Extended Bose–Hubbard model on the star lattice at filling 1/3

Each site of the infinite star lattice (the 3.12.12 tiling, whose triangles are joined by link bonds) holds any number of bosons, n = b†b. A site has 2 triangle bonds and 1 link bond.
H = −Σ_triangle K_ij − ½ Σ_link K_ij + (3/2) Σ_triangle n_i n_j + ¾ Σ_link n_i n_j + Σ u_i, with K_ij = b_i†b_j + h.c. and u = 5n(n − 1).
Bound e, the lowest energy per site at mean density ⟨n⟩ = 1/3.

Bounds and percentage ranges are rounded outwards (lower ends down, upper ends up). Gaps and other percentages come from the printed numbers.

Anderson's bound writes H as a sum of overlapping cluster Hamiltonians h, each at least its lowest level. A chemical potential handles the density: replacing u by v = u + 2.5n shifts e by 5/6. Each h conserves N = Σ n, so small N can be diagonalized (levels at or near the minimum are rounded down, to certified floors). For the tail of large N, h is bounded by a sum of one-site floors, since ±K_ij ≤ n_i + n_j, and n_i n_j ≥ 0.
A triangle bond has h = −K₁₂ + (3/2)n₁n₂ + 0.4(v₁ + v₂). On |1, 1⟩, |2, 0⟩ (symmetrized) it is [7/2, −2; −2, 6]. For N = 0…2 the lowest levels are 0, −0.0001, 2.392. For whole n the floor is 2n² − 2n ≥ 0 on each end, so h ≥ 0 for all N.
A link bond has 1/2 times the h of a triangle bond.
So e ≥ −5/6 − 0.0001 + 1/2 × (−0.0001) ≥ −0.834.

For the star of bonds around a site, let h be 0.51u + 0.52n at the centre, plus the mean of 0.31u + 0.14n − K + 1.5n n_centre over its 2 triangle neighbours, plus 0.18u − 0.06n − 0.25K + 0.375n n_centre for its link neighbour. For N = 0…5 the lowest levels are 0, −0.5, −0.5017, −0.304, 0.798, 2.467. For whole n the floor is 2.55n² − 3.28n ≥ n − 1.73 on the centre, 0.775n² − 1.205n ≥ n − 1.43 on each of 2 tips and 0.9n² − 1.21n ≥ n − 1.31 on one tip, so h ≥ N − 5.9, which is at least 0.1 from N = 6 on. The stars add up to H with u replaced by u + 0.6n, so e ≥ −0.2 − 0.5017 ≥ −0.702.

Trial states bound e from above. The best Gutzwiller product of one-site states that was found has probabilities P(0), P(1), … ≈ 0.673, 0.321, 0.006, <0.001, … with |⟨b⟩| = 0.53. From its unrounded amplitudes, on-site energy 0.0643, neighbours' interaction 0.2083 and hopping −0.6996 give e ≤ −0.427. Products of clusters of 2 sites, holding 1/3 of the triangle bonds and 1/3 of the link bonds, give −0.470. Those of 3 sites, holding all the triangle bonds, give −0.624.

In the table, a cluster's bonds first have equal weights within a class, each with its share of its ends. Then each u, n, K_ij and n_i n_j gets its own weight. The chemical potential is optimized for every entry. Sectors up to the listed N (lower for a row's smaller clusters) are certified one by one, on symmetric states, which hold the lowest level by Perron–Frobenius. A double star is a bond and every bond that touches it. A star's rim is the bonds among its tips. 'With all neighbours' adds every adjacent site, and all bonds among them. A ball of radius 2 has the sites within two steps of one, and their bonds. Gaps from the reweighted bounds to −0.624 are relative to T = 0.667, the size of the hopping energy in the cluster product.
clusters | sites | N ≤ | states in the largest sector | e ≥ (equal) | e ≥ (reweighted) | gap | seconds
bonds | 2, 2 | 24 | 13 | −0.834 | −0.834 | 31% | 0.2
triangles + link bonds | 3, 2 | 4 | 4 | −0.834 | −0.834 | 31% | 0.05
stars | 4 | 5 | 34 | −0.749 | −0.701 | 12% | 0.1
stars with their rims | 4 | 5 | 34 | −0.706 | −0.696 | 11% | 0.1
double stars | 5, 6 | 8 | 246 | −0.701 | −0.684 | 9.0% | 0.7
triangles with all neighbours | 6 | 10 | 546 | −0.688 | −0.682 | 8.7% | 0.5
bonds with all neighbours | 5, 6 | 8 | 246 | −0.710 | −0.684 | 9.0% | 0.7
balls of radius 2 | 8 | 13 | 24210 | −0.690 | −0.668 | 6.6% | 10

Once averaged over the lattice's symmetries, a state has the same ⟨n⟩, ⟨u⟩ and ⟨K⟩ throughout each class, and reweighting exploits that. The optimum of the equally weighted balls of radius 2 has these uncertified averages:
part | averages | its best share of the class's u or K
α: 1 site of degree 3 | ⟨n⟩ = 0.31, ⟨u⟩ = 0.017 | 0.32
β: 2 sites of degree 3 | ⟨n⟩ = 0.36, ⟨u⟩ = 0.026 | 0.36
γ: 1 site of degree 3 | ⟨n⟩ = 0.31, ⟨u⟩ = 0.009 | 0.20
δ: 2 sites of degree 1 | ⟨n⟩ = 0.28, ⟨u⟩ = 0.018 | 0.06
ε: 2 sites of degree 2 | ⟨n⟩ = 0.35, ⟨u⟩ = 0.002 | 0.06
2 triangle bonds α–β | ⟨K⟩ = 0.64 | 0.64
1 link bond α–γ | ⟨K⟩ = 0.20 | 0.56
1 triangle bond β–β | ⟨K⟩ = 0.67 | 0.09
2 link bonds β–δ | ⟨K⟩ = 0.46 | 0.44
2 triangle bonds γ–ε | ⟨K⟩ = 0.65 | 0.27
1 triangle bond ε–ε | ⟨K⟩ = 0.70 | <0.01
After reweighting, ⟨u⟩ = 0.013 on sites, ⟨K⟩ = 0.65 to 0.66 on triangle bonds and ⟨K⟩ = 0.32 on link bonds. Leaving the weights of n, of u or of the bonds unoptimized gives −0.670, −0.670 or −0.685. With all weights free, also making equivalent sites agree on every P(n) up to n = 4 adds nothing visible. At the reweighted optimum (−0.668) the 8-site cluster has N = 2 and 3 with weights 0.33 and 0.67, and P(n) ≈ 0.668, 0.331, 0.001, <0.001, … on a site of degree 3, against 0.667, 0.333, <0.001, … in the cluster product. Thus −0.668 ≤ e ≤ −0.624, and the Gutzwiller bound is too high by 29% to 37% of T.

With the hopping scaled by s, using reweighted triangles with all neighbours:
s | e ≥ | Gutzwiller e ≤ | its largest |⟨b⟩|
1/4 | −0.142 | 0.001 | 0
1/2 | −0.316 | −0.091 | 0.51
3/4 | −0.497 | −0.255 | 0.52
5/4 | −0.872 | −0.604 | 0.54
3/2 | −1.063 | −0.787 | 0.54
2 | −1.453 | −1.163 | 0.55
As e is concave in s, the true hopping energy at s = 1 is at least (−1.453 + 0.624)/1 = −0.829 and at most (−0.624 + 0.142)/0.75 < −0.642.